Free energy of a spin-1/2 Heisenberg cluster of seven sites

Quantum spins a, b, c, d, e, f, g of size 1/2 have H = ΣJ S·S′ = a·e + a·f + b·e + c·f + e·g + f·g − 2 (b·d + c·d + e·f). With ħ and Boltzmann's constant 1, bound F = −T ln Z at T = 1/2.

Bounds are rounded outwards (lower ones down, upper ones up), and the gaps between them come from the printed numbers.

There are 2⁷ = 128 states. With X = S(S + 1) = 3/4, the means mₙ of Hⁿ over them are m₁ = 0, m₂ = ΣJ²XX′/3 = (6×(3/4)² + 3×4×(3/4)²)/3 = 27/8 and, with two triangles, aef and efg, m₃ = (2/3)ΣΠ(JX) − ΣJ³XX′/6 = (2/3)(−2×27/32) − (−81/8)/6 = 9/16. Exact integer traces give the next ones as 447/16, 255/32, 2391/8, 18207/256.

Adding angular momenta, e·(a + b + g) ≥ −5/4, f·(a + c + g) ≥ −5/4, −2 d·(b + c) ≥ −1 and −2 e·f ≥ −1/2, so H ≥ −4. Likewise e·(a + b + g) ≤ 3/4, f·(a + c + g) ≤ 3/4, −2 d·(b + c) ≤ 2 and −2 e·f ≤ 3/2, so H ≤ 5.

Z/128 is the mean over the spectrum of φ(x) = exp(−2x), whose derivatives alternate in sign. A Gauss, Radau or Lobatto rule replaces the spectrum by a few weighted nodes with the same first K moments. It fixes none, one or both of those two ends as nodes, and the others are the roots of an orthogonal polynomial. By Hermite's remainder it overestimates Z if it has a node at −4, and otherwise underestimates it.
K = 2: Radau gives (27/155) φ(−4) + (128/155) φ(27/32) ≈ 519.3 + 0.2, so F ≥ −5.553.
   Radau gives (200/227) φ(−27/40) + (27/227) φ(5) ≈ 3.399 + 5×10⁻⁶, so F ≤ −3.037.
K = 3: Lobatto gives (499/4436) φ(−4) + 0.8254 φ(45/266) + (319/5140) φ(5) ≈ 335.3 + 0.6 + 3×10⁻⁶, so F ≥ −5.335.
   Gauss, from the roots of 24x² − 4x − 81, gives 0.5227 φ((1 − √487)/12) + 0.4773 φ((1 + √487)/12) ≈ 17.51 + 0.01, so F ≤ −3.857.
K = 4: Radau, from the roots of 3828x² − 6254x − 8181, gives 0.06069 φ(−4) + 0.6263 φ(−0.8578) + 0.3130 φ(2.492) ≈ 180.9 + 3.5 + 0.002, so F ≥ −5.035.
   Radau, from the roots of 5988x² + 6022x − 15471, gives 0.3834 φ(−2.187) + 0.5878 φ(1.181) + 0.02883 φ(5) ≈ 30.43 + 0.06 + 1×10⁻⁶, so F ≤ −4.134.
K = 5: Lobatto, from the roots of 112498x² − 69318x − 259791, gives 0.047082 φ(−4) + 0.5262 φ(−1.242) + 0.4112 φ(1.859) + 0.01556 φ(5) ≈ 140.35 + 6.31 + 0.01 + 7×10⁻⁷, so F ≥ −4.921.
   Gauss, from the roots of 25272x³ − 2172x² − 208834x − 6885, gives 0.204958 φ(−2.81509) + 0.5917 φ(−0.03298) + 0.2033 φ(2.934) ≈ 57.12 + 0.63 + 0.0006, so F ≤ −4.454.
K = 6: Radau, from the roots of x³ − 1.751x² − 5.543x + 3.286, gives 0.03097 φ(−4) + 0.3186 φ(−1.952) + 0.4988 φ(0.5308) + 0.1516 φ(3.172) ≈ 92.3 + 15.8 + 0.2 + 0.0003, so F ≥ −4.769.
   Radau, from the roots of x³ + 0.95871x² − 7.2129x − 2.9715, gives 0.15923 φ(−3.0208) + 0.5619 φ(−0.3996) + 0.2713 φ(2.462) + 0.007520 φ(5) ≈ 66.97 + 1.25 + 0.002 + 3×10⁻⁷, so F ≤ −4.537.

Twenty traces took <0.01 s. Gaps are relative to −T ln 128 − F, which is 2.26 at the last row's midpoint, and some odd K are skipped.
K | F ≥ | F ≤ | gap
6 | −4.769 | −4.537 | 10%
7 | −4.735 | −4.639 | 4.2%
8 | −4.701 | −4.661 | 1.8%
9 | −4.694 | −4.680 | 0.62%
10 | −4.6875 | −4.6832 | 0.19%
12 | −4.68544 | −4.68516 | 0.012%
14 | −4.685276 | −4.685262 | 0.00062%
16 | −4.68526890 | −4.68526848 | 1.9×10⁻⁵%
For the lower bound at K = 6, the bond-by-bond floor −6 gives −5.365, and the floor −3.84 from a certified diagonalization gives −4.735.

The susceptibility has χT = tr M²e^(−H/T)/Z, with M = ΣSᶻ. The same rules bound that trace, on the spectrum weighted by M², and it is divided by the opposite bound on Z. The mean of M² over all states is ΣX/3 = 7/4, that of M²H is (2/9)ΣJXX′ = 0, and higher powers of H give 145/32, 63/64, 2219/64, 1105/128. With K = 12:
T | F ≥ | F ≤ | χT ≥ | χT ≤
2 | −10.499 | −10.498 | 1.607 | 1.608
1 | −6.286 | −6.285 | 1.387 | 1.388
1/2 | −4.686 | −4.685 | 1.221 | 1.223
1/4 | −4.20 | −4.18 | 1.18 | 1.30
1/8 | −4.06 | −3.99 | 0.77 | 2.08